Weighted clusters for the SU(3) Heisenberg model on the floret pentagonal lattice, J = (1, 1, 1)

SU(3) spins, each with three colours, sit on the infinite floret pentagonal lattice (the dual of the tiling 3⁴.6). Its 2D cell has nine sites (A, B1 to B6, C1, C2), and B2(0,−1) is B2 shifted by (0,−1) cells. Each cell's 15 bonds form three symmetry classes:
class 1, J₁ = 1: A–B1, A–B2(0,−1), A–B3, A–B4, A–B5(1,0), A–B6 (making six-arm stars)
class 2, J₂ = 1: B1–B2, B3–B4(−1,−1), B5–B6 (making dimers)
class 3, J₃ = 1: B1–C1, B2–C2, B3–C1(0,−1), B4–C2, B5–C1, B6–C2(−1,−1) (making three-arm stars)
H = Σ J Pᵢⱼ counts each bond once. Pᵢⱼ swaps two sites' colours. Bound the ground-state energy per site, e.

Bounds are rounded outwards (lower ones down, upper ones up). Unless stated otherwise, gaps and percentages come from the printed numbers.

Let p₁, p₂, p₃ be the means of ⟨P⟩ over each class. Then e = (2/3)p₁ + (1/3)p₂ + (2/3)p₃. The contents of Young diagrams with at most three rows show 3p₃ ≥ −2 on a three-arm star (C1, B1, B5, B3(0,1)), p₁ + p₂ + p₃ ≥ −2 on a three-arm star (B1, A, B2, C1) and 6p₁ ≥ −2 on a six-arm star (A, B1, B3, B4, B6, B2(0,−1), B5(1,0)). Multiplying by 1/9, 1/3 and 1/18 and summing gives e ≥ −1.0000.

Any state bounds e from above. These repeat a unit along the given cell vectors, perhaps with commuting or disjoint gates on top, so that interval arithmetic can evaluate them on the infinite lattice.
optimized unit | repeated by | e ≤
nine unentangled spins | (1,0) (0,1) | 10⁻⁶
two 9-site clusters | (1,2) (1,0) | −0.5556
one 10-site, one 9-site and one 8-site cluster joined by seven 3-site and two 2-site gates | (1,2) (1,−1) | −0.6319

For Anderson's cluster bound, spread one cell's total couplings, 6 for p₁, 3 for p₂ and 6 for p₃, over the matching terms in a cluster, to make an operator W. Averaged over its symmetry copies, ⟨W⟩ = 9e in the ground state, so e ≥ λ/9 for its lowest eigenvalue λ. The weights can be tuned, and other terms added with weights that cancel over equivalent places, since neither changes that average. These are five of 38 clusters tried with tuned weights, each the best trade-off of bound and simplicity in its size range, except III, picked as a weaker contrast:
I, B1 with its three neighbours and two further sites: B1, C1, B2, A, B5, B6
II, B1 with its three neighbours and four further sites: B1, C1, B2, A, B5, B6, B3(0,1), B4
III, a class-2 bond with its four neighbours and two further sites: B1, B2, C1, C2, A, A(0,1), B5, B6(1,1)
IV, a pentagon with four of its eight neighbours: A, B1, B2, C2, B4, B6(1,1), B3(1,1), B5(1,0), B6
V, a pentagon with six of its eight neighbours: A, B1, B2, C2, B4, B6(1,1), B3(1,1), C1, B5(1,0), B6, B2(0,−1)

The table has certified lower bounds on e, with the number of free weights in brackets. The gap is from a row's best bound to the best trial state's energy, relative to 1.1875, that state's depth below the infinite-temperature energy 5/9.
cluster | sites | bonds by class | equal weights | tuned weights | added pair terms | added three-site terms | gap | seconds
I | 6 | 2+2+2 | −1.1010 | −1.0385 (3) | −1.0011 (5) | −1.0010 (7) | 31% | 0.2
II | 8 | 3+2+3 | −1.0219 | −0.9618 (5) | −0.9325 (13) | −0.9189 (26) | 24% | 0.9
III | 8 | 2+1+4 | −1.1225 | −1.0927 (1) | −0.9905 (3) | −0.9903 (4) | 30% | 0.5
IV | 9 | 4+2+3 | −0.9710 | −0.9084 (6) | −0.8920 (17) | −0.8817 (36) | 21% | 2
V | 11 | 5+2+4 | −0.9515 | −0.8625 (8) | −0.8423 (29) | not run | 18% | 14
On V, tuned weights close 28% of the gap from −0.9515 and added pair terms 6.3%.

Number the sites of V from 1 to 11. Each row's terms share its weight evenly.
for | terms | equal weight | mean in a ground state of that W | tuned weight
p₁ | 1–2 | 1.2 | 0.047 | 1.663
p₁ | 1–5 | 1.2 | −0.016 | 2.105
p₁ | 1–9 | 1.2 | −0.609 | 0.744
p₁ | 1–10 | 1.2 | −0.609 | 0.744
p₁ | 1–11 | 1.2 | −0.609 | 0.744
p₂ | 2–3 | 1.5 | −0.840 | 1.395
p₂ | 5–7 | 1.5 | −0.866 | 1.605
p₃ | 2–8 | 1.5 | −0.934 | 0.526
p₃ | 3–4 | 1.5 | −0.341 | 1.872
p₃ | 4–5 | 1.5 | −0.522 | 2.386
p₃ | 4–6 | 1.5 | −0.769 | 1.216
Equal weights let p₁ be −0.609 on 1–10 but 0.047 on the equivalent 1–2. Tuning gives these two terms the weights 0.74 and 1.7, and both means become −0.357 in a mixture of the tuned W's lowest states. For the Young diagrams [6,3,2], [5,3,3], [4,4,3], [5,4,2], [7,2,2], W's lowest levels are −7.7624, −7.7623, −7.7346, −7.6649, −7.5202, and no other sector goes below the least of them. With these rounded weights, interval Cholesky factorization proves W ≥ −7.7625, so e ≥ −0.8625.

That optimum still tells apart operators that the lattice makes equivalent. Added terms equalize the sets (a), (b) and (c) in turn, each the best of up to four tried, using ten of the 21 further free weights.
set | added terms | mean just before its turn | weight
(a) | P on 2–4 | 0.124 | 0.348
(a) | P on 3–8 | −0.341 | −0.442
(a) | P on 4–7 | −0.065 | 0.045
(a) | P on 8–10 | −0.095 | 0.049
(b) | P on 3–5 | 0.340 | 0.052
(b) | P on 3–6 | 0.171 | −0.175
(b) | P on 5–6 | 0.201 | 0.063
(b) | P on 7–9 | 0.546 | 0.06
(c) | P on 2–5 | 0.545 | −0.013
(c) | P on 2–10 | 0.430 | −0.122
(c) | P on 5–9 | 0.493 | −0.162
(c) | P on 6–7 | 0.588 | 0.32
(c) | P on 9–11 | 0.286 | −0.023
The eleven earlier weights are now 1.815, 1.895, 0.766, 0.702, 0.822, 1.706, 1.294, 1.181, 1.355, 2.213, 1.251. With this rounding, W ≥ −7.6159, so e ≥ −0.8463, a gain of 0.0162. With unrounded weights, the three steps bring 64%, 22% and 14% of the gain. The table's −0.8423 comes from a separate certificate, with all 29 free weights tuned to seven decimals.

The best lower bound is the table's entry for V with added pair terms, whose certificate isn't printed. So −0.8423 ≤ e ≤ −0.6319, which is 0.6319 to 0.8423 below the unentangled state's 0. Diagonalizing 9 sites with periods (1,0) (0,1) gives an uncertified −0.8443, which the lower bound rules out for the infinite lattice.
uncertified mean | optimum of cluster V | best trial state | difference × coefficient in e
p₁ | −0.3493 | −0.1465 | 0.1352
p₂ | −0.7397 | −0.8508 | −0.0370
p₃ | −0.5443 | −0.3760 | 0.1122
The last column adds up to 0.2104, which is cluster V's gap.

Retuning cluster IV, without added terms, at other values of J₂ gives these bounds, beside its uncertified means:
J₂ | e ≥ | p₁ | p₂ | p₃
0.25 | −0.7639 | −0.48 | −0.32 | −0.63
0.5 | −0.7989 | −0.46 | −0.51 | −0.61
0.75 | −0.8481 | −0.45 | −0.66 | −0.58
1.25 | −0.9762 | −0.41 | −0.85 | −0.52
1.5 | −1.0487 | −0.40 | −0.89 | −0.50
2 | −1.2012 | −0.39 | −0.93 | −0.48
Used as a trial state at another J₂, the original ground state has energy e + ((1/3)p₂)(J₂ − 1), which can't be below that row's bound. Since e ≤ −0.6319, J₂ = 0.25 gives p₂ ≤ (−0.7639 + 0.6319)/(−0.25) ≤ 0.528.